Which solvable potential comes closest to the hyperbolic screened Coulomb potential?

In the continuum in three dimensions, H = −½∇² + V(r) in atomic units, with V(r) = −0.4/sinh(0.4r). With n radial nodes, bound the levels (n = 0, ℓ = 0), (n = 0, ℓ = 1) and (n = 1, ℓ = 0) by pointwise comparison with solvable potentials. Errors, in brackets, are relative to the binding energy.

Bounds are rounded outwards (lower ones down, upper ones up). Errors and the gap come from the printed numbers.

Let U be V plus the centrifugal term. If U − W ≥ c everywhere, min–max puts each level above c plus W's level, and U − W ≤ c puts it below. Each c is proved in interval arithmetic, for rounded parameters. Only some of the forms tried are listed. On each side the last is the best, leaving aside any that barely improves on a simpler one. Errors are measured from the middle of the node count's interval.

For n = 0, ℓ = 0, U = −0.4/sinh(0.4r), and a validated node count gives −0.46377 < E < −0.46376.
- The Coulomb form, W = ½[s(s − 1)/r² − b/r], has the level ½[−b²/(2n + 2s)²]. With s = 1 and b = 2: W = −1/r and U − W ≥ 0, tightest at r = 0 and ∞. Adding ½[−(2/2)²] ≈ −0.5000 gives E ≥ −0.500 (7.8%).
- Kratzer, with s = 0.98 and b = 1.95: W = −0.0098/r² − 0.975/r and U − W ≥ 0, tightest at r ≈ 0.58 and ∞. Adding ½[−(1.95/1.96)²] ≈ −0.4949 gives E ≥ −0.495 (6.7%).
- The Eckart form, W = ½[s(s − 1)α²/sinh²(αr) − bα coth(αr)], has the level ½[−b²/(2n + 2s)² − α²(n + s)²] if b > 2α(n + s)². With α = 0.051, s = 1 and b = 2.05: W = −0.052275 coth(0.051r) and U − W ≥ 0.052, tightest at r ≈ 0.98 and ∞. Adding ½[−(2.05/2)² − 0.051²] ≈ −0.5266 gives E ≥ −0.475 (2.4%).
- Coulomb, with s = 1 and b = 2: W = −1/r and U − W ≤ 0.0942, tightest at r ≈ 6.7. Adding ½[−(2/2)²] ≈ −0.5000 gives E ≤ −0.405 (13%).
- Kratzer, with s = 1.04 and b = 2.18: W = 0.0208/r² − 1.09/r and U − W ≤ 0.1101, tightest at r ≈ 0.50 and 5.9. Adding ½[−(2.18/2.08)²] ≈ −0.5492 gives E ≤ −0.439 (5.3%).
- The trigonometric Rosen–Morse form, W = ½[s(s − 1)α²/sin²(αr) − bα cot(αr)], has the level ½[−b²/(2n + 2s)² + α²(n + s)²] inside a wall at π/α. With α = 0.25, s = 1 and b = 2: W = −0.25 cot(0.25r) and U − W ≤ 0.00726, tightest at r ≈ 1.9. Adding ½[0.25² − (2/2)²] ≈ −0.46875 gives E ≤ −0.4614 (0.51%).
The gap is 2.9%. This is how far the two best curves lie from U:
r | 0.28 | 0.65 | 1.3 | 2.3 | 3.6
probability inside r | 2% | 15% | 50% | 86% | 98%
Eckart, below | 0.0450 | 0.0042 | 0.0020 | 0.0167 | 0.0351
trigonometric Rosen–Morse, above | 0.0056 | 0.0036 | 0.0009 | 0.0005 | 0.0097

For n = 0, ℓ = 1, U = −0.4/sinh(0.4r) + 1/r², and a validated node count gives −0.04562 < E < −0.04561.
- Eckart, with α = 0.14, s = 2 and b = 2.43: W = 0.0196/sinh²(0.14r) − 0.1701 coth(0.14r) and U − W ≥ 0.16984, tightest at r ≈ 3.0 and ∞. Adding ½[−(2.43/4)² − 0.28²] ≈ −0.22373 gives E ≥ −0.0539 (18%).
- The Pöschl–Teller form, W = ½[α²s(s − 1)/sinh²(αr) − α²b(b + 1) sech²(αr)], has the level ½[−α²(b − s − 2n)²] if b > s + 2n. With α = 0.31, s = 1.42 and b = 2.29: W = 0.02865702/sinh²(0.31r) − 0.362013505 sech²(0.31r) and U − W ≥ −0.01623, tightest at r ≈ 1.7 and 5.1. Adding ½[−(0.31·0.87)²] ≈ −0.03637 gives E ≥ −0.0526 (15%).
- Coulomb, with s = 2 and b = 2: W = 1/r² − 1/r and U − W ≤ 0.09415, tightest at r ≈ 6.7. Adding ½[−(2/4)²] ≈ −0.12500 gives E ≤ −0.0308 (32%).
- Kratzer, with s = 2.08 and b = 2.43: W = 1.1232/r² − 1.215/r and U − W ≤ 0.12797, tightest at r ≈ 4.6. Adding ½[−(2.43/4.16)²] ≈ −0.17061 gives E ≤ −0.0426 (6.6%).
- Eckart, with α = 0.11, s = 2.15 and b = 2.7: W = 0.014958625/sinh²(0.11r) − 0.1485 coth(0.11r) and U − W ≤ 0.18179, tightest at r ≈ 5.5. Adding ½[−(2.7/4.3)² − 0.2365²] ≈ −0.22510 gives E ≤ −0.0433 (5.1%).

For n = 1, ℓ = 0, U = −0.4/sinh(0.4r), and a validated node count gives −0.04088 < E < −0.04087.
- Eckart, with α = 0.13, s = 1 and b = 2.41: W = −0.15665 coth(0.13r) and U − W ≥ 0.15665, tightest at r ≈ 3.0 and ∞. Adding ½[−(2.41/4)² − 0.26²] ≈ −0.21530 gives E ≥ −0.0587 (44%).
- Coulomb, with s = 1 and b = 2: W = −1/r and U − W ≤ 0.09415, tightest at r ≈ 6.7. Adding ½[−(2/4)²] ≈ −0.12500 gives E ≤ −0.0308 (25%).
- Kratzer, with s = 1.03 and b = 2.15: W = 0.01545/r² − 1.075/r and U − W ≤ 0.10557, tightest at r ≈ 6.0. Adding ½[−(2.15/4.06)²] ≈ −0.14022 gives E ≤ −0.0346 (15%).

By these comparisons, the step from (n = 0, ℓ = 1) up to (n = 1, ℓ = 0) is between −0.016 and 0.018, which leaves their order open.